4 fermions (2 up, 2 down) with linear attraction and Coulomb repulsion in 2D

In the 2D continuum (ħ = 1), 4 fermions (2 up, 2 down) have H = Σ pᵢ²/2 + Σ (1/(4rᵢⱼ) + rᵢⱼ), with 6 pairs. Bound the lowest energy E at zero total momentum.

Final and intermediate bounds are rounded outwards (lower ones down, upper ones up), with their coefficients rounded in the safe direction. Gaps come from the printed numbers.

1. Hall and Post's identity. At zero total momentum Σ pᵢ² = Σ (pᵢ − pⱼ)²/4, so H is 1/2 of a sum over pairs of h = −∇² + 1/(2r) + 2r. Total spin at least 0 makes at least 3·4·2/8 = 3 of the 6 pairs triplets on average, and those are odd in r. Odd levels lie higher, so that least number is the worst case.

2. A Coulomb envelope. Positive powers of r are convex in 1/r, so they lie above their tangents, and −∇² − g/r ≥ −g²/(2ℓ + 1)² at angular momentum ℓ.
Touching at r = 0.76, h ≥ −∇² + 3.04 − 0.6552/r ≥ 3.04 − 0.6552²/1 ≥ 2.6107 for even pairs.
Touching at r = 1.4, h ≥ −∇² + 5.6 − 3.42/r ≥ 5.6 − 3.42²/9 = 4.3004 for odd pairs.
So E ≥ (3/2)·2.6107 + (3/2)·4.3004 ≥ 10.366.

3. Local energies. If φu > 0 and Q = r(h − ε)(φu)/φ ≥ 0, then h ≥ ε at that angular momentum, by Barta's inequality. The polynomial u is the series solution of Q = 0, cut off and rounded down.
Even pairs are lowest at ℓ = 0.
ε = 3.1, φ = exp(−1.2r): Q = −ru″ − (1 − 2.4r)u′ + (1.7 − 4.54r + 2r²)u.
Then u = 1 + 1.7r gives Q ≥ 2.43r − 5.72r² + 3.4r³ ≥ 0, as 5.72² ≤ 4·2.43·3.4.
ε = 3.33, φ = exp(−1.8r): Q = −ru″ − (1 − 3.6r)u′ + (2.3 − 6.57r + 2r²)u.
Then u = 1 + 2.3r + 1.75r² gives Q ≥ 3.514r² − 6.898r³ + 3.5r⁴ ≥ 0, as 6.898² ≤ 4·3.514·3.5.
ε = 3.43, φ = exp(−2.3r): Q = −ru″ − (1 − 4.6r)u′ + (2.8 − 8.72r + 2r²)u.
Then u = 1 + 2.8r + 3r² + 1.5r³ gives Q ≥ 0.084r² + 4.34r³ − 7.08r⁴ + 3r⁵ ≥ 0, as 7.08² ≤ 4·4.34·3.
Odd pairs are lowest at ℓ = 1.
ε = 4.5, φ = r·exp(−1.5r): Q = −ru″ − (3 − 3r)u′ + (5 − 6.75r + 2r²)u.
Then u = 1 + 1.6r gives Q ≥ 0.2 + 6.05r − 8.8r² + 3.2r³ ≥ 0, as 8.8² ≤ 4·6.05·3.2.
ε = 4.66, φ = r·exp(−2r): Q = −ru″ − (3 − 4r)u′ + (6.5 − 8.66r + 2r²)u.
Then u = 1 + 2.16r + 1.75r² gives Q ≥ 0.02 + 0.02r + 8.669r² − 10.84r³ + 3.5r⁴ ≥ 0, as 10.84² ≤ 4·8.669·3.5.
ε = 4.78, φ = r·exp(−2.3r): Q = −ru″ − (3 − 4.6r)u′ + (7.4 − 10.07r + 2r²)u.
Then u = 1 + 2.46r + 2.43r² + 1.17r³ gives Q ≥ 0.02 + 0.01r + 0.0158r² + 5.253r³ − 6.922r⁴ + 2.34r⁵ ≥ 0, as 6.922² ≤ 4·5.253·2.34.
The first polynomials give E ≥ (3/2)·3.1 + (3/2)·4.5 = 11.4, and the last E ≥ (3/2)·3.43 + (3/2)·4.78 = 12.315.

4. A trial state. Fill the unit oscillator's orbitals, labelled by right and left circular quanta: (0,0) (1,0) for both spins. The pair distribution follows from the form factors ⟨a|e^(ik·r)|b⟩, quoted without e^(−x/2), where x = k²/2. Each mode contributes the Laguerre polynomial Lₙ(y) on the diagonal, and the squared modulus (m!/n!)y^(n−m)[Lₘ^(n−m)(y)]² between m < n quanta, with y = x/2. The squared form factors between different orbitals are x/2 for (0,0)(1,0).
The diagonal form factors sum to 4 − x, whose square is 16 − 8x + x².
Exchange removes the sum of all squared moduli, 2 + x²/4 (each spin).
Halving the rest, Σ⟨e^(ik·rᵢⱼ)⟩ = (6 − 4x + x²/4)e^(−x). By Fourier transformation, xʲe^(−x) adds to ⟨rˢ⟩ the Gaussian's value times (−s/2)(1 − s/2)…(j − 1 − s/2).
In Σ⟨1/rᵢⱼ⟩ the powers of x count as 1, 1/2, 3/4 times √(π/2), which gives (6 − 2 + 3/16)·√(π/2) ≤ 5.2483.
In Σ⟨rᵢⱼ⟩ the powers of x count as 1, −1/2, −1/4 times √(π/2), which gives (6 + 2 − 1/16)·√(π/2) ≤ 9.9482.
No particle can lose a quantum, so the centre of mass is in its ground state, and the relative motion has the oscillator energy 2 + 3 = 5, half of it kinetic.

5. The upper bound. Stretching that state by t gives ⟨H⟩ ≤ 5/(2t²) + 1.3121/t + 9.9482t. At t = 0.85, E ≤ 13.460.

Result: 12.315 ≤ E ≤ 13.460. Relative to the trial state's kinetic energy, (5/2)/0.85² ≈ 3.46, the gaps are 89.4% (Coulomb envelope), 59.5% (first polynomial) and 33.1% (last polynomial). The pair's numerical solution, which guided each ε, would give 12.739 (uncertified).

Second case. 4 fermions (2 up, 2 down) have H = Σ pᵢ²/2 + Σ (1/(2rᵢⱼ) + rᵢⱼ), with 6 pairs.

1. Hall and Post's identity. At zero total momentum Σ pᵢ² = Σ (pᵢ − pⱼ)²/4, so H is 1/2 of a sum over pairs of h = −∇² + 1/r + 2r. Total spin at least 0 makes at least 3·4·2/8 = 3 of the 6 pairs triplets on average, and those are odd in r.

2. A Coulomb envelope.
Touching at r = 0.9, h ≥ −∇² + 3.6 − 0.62/r ≥ 3.6 − 0.62²/1 = 3.2156 for even pairs.
Touching at r = 1.44, h ≥ −∇² + 5.76 − 3.1472/r ≥ 5.76 − 3.1472²/9 ≥ 4.6594 for odd pairs.
So E ≥ (3/2)·3.2156 + (3/2)·4.6594 = 189/16 ≥ 11.812.

3. Local energies.
Even pairs are lowest at ℓ = 0.
ε = 3.6, φ = exp(−r): Q = −ru″ − (1 − 2r)u′ + (2 − 4.6r + 2r²)u.
Then u = 1 + 2r gives Q ≥ 3.4r − 7.2r² + 4r³ ≥ 0, as 7.2² ≤ 4·3.4·4.
ε = 3.90, φ = exp(−1.7r): Q = −ru″ − (1 − 3.4r)u′ + (2.7 − 6.79r + 2r²)u.
Then u = 1 + 2.7r + 2.4r² gives Q ≥ 0.08r + 6.46r² − 10.9r³ + 4.8r⁴ ≥ 0, as 10.9² ≤ 4·6.46·4.8.
ε = 4.07, φ = exp(−2.2r): Q = −ru″ − (1 − 4.4r)u′ + (3.2 − 8.91r + 2r²)u.
Then u = 1 + 3.2r + 3.852r² + 2.190r³ gives Q ≥ 0.002r + 0.002r² + 7.9946r³ − 11.809r⁴ + 4.38r⁵ ≥ 0, as 11.809² ≤ 4·7.9946·4.38.
Odd pairs are lowest at ℓ = 1.
ε = 4.9, φ = r·exp(−1.5r): Q = −ru″ − (3 − 3r)u′ + (5.5 − 7.15r + 2r²)u.
Then u = 1 + 1.83r gives Q ≥ 0.01 + 8.405r − 11.09r² + 3.66r³ ≥ 0, as 11.09² ≤ 4·8.405·3.66.
ε = 5.14, φ = r·exp(−2.3r): Q = −ru″ − (3 − 4.6r)u′ + (7.9 − 10.43r + 2r²)u.
Then u = 1 + 2.63r + 2.80r² + 1.49r³ gives Q ≥ 0.01 + 0.045r + 0.0991r² + 8.389r³ − 9.941r⁴ + 2.98r⁵ ≥ 0, as 9.941² ≤ 4·8.389·2.98.
ε = 5.21, φ = r·exp(−2.6r): Q = −ru″ − (3 − 5.2r)u′ + (8.8 − 11.97r + 2r²)u.
Then u = 1 + 2.93r + 3.63r² + 2.44r³ + 0.914r⁴ gives Q ≥ 0.01 + 0.01r + 0.0239r² + 0.0089r³ + 5.107r⁴ − 6.061r⁵ + 1.828r⁶ ≥ 0, as 6.061² ≤ 4·5.107·1.828.
The first polynomials give E ≥ (3/2)·3.6 + (3/2)·4.9 = 12.75, and the last E ≥ (3/2)·4.07 + (3/2)·5.21 = 13.92.

4. A trial state. As in the last case.

5. The upper bound. Stretching that state by t gives ⟨H⟩ ≤ 5/(2t²) + 2.6242/t + 9.9482t. At t = 0.9, E ≤ 14.956.

Result: 13.92 ≤ E ≤ 14.956. Relative to the trial state's kinetic energy, (5/2)/0.9² ≈ 3.09, the gaps are 102% (Coulomb envelope), 71.4% (first polynomial) and 33.5% (last polynomial). The pair's numerical solution would give 14.263 (uncertified).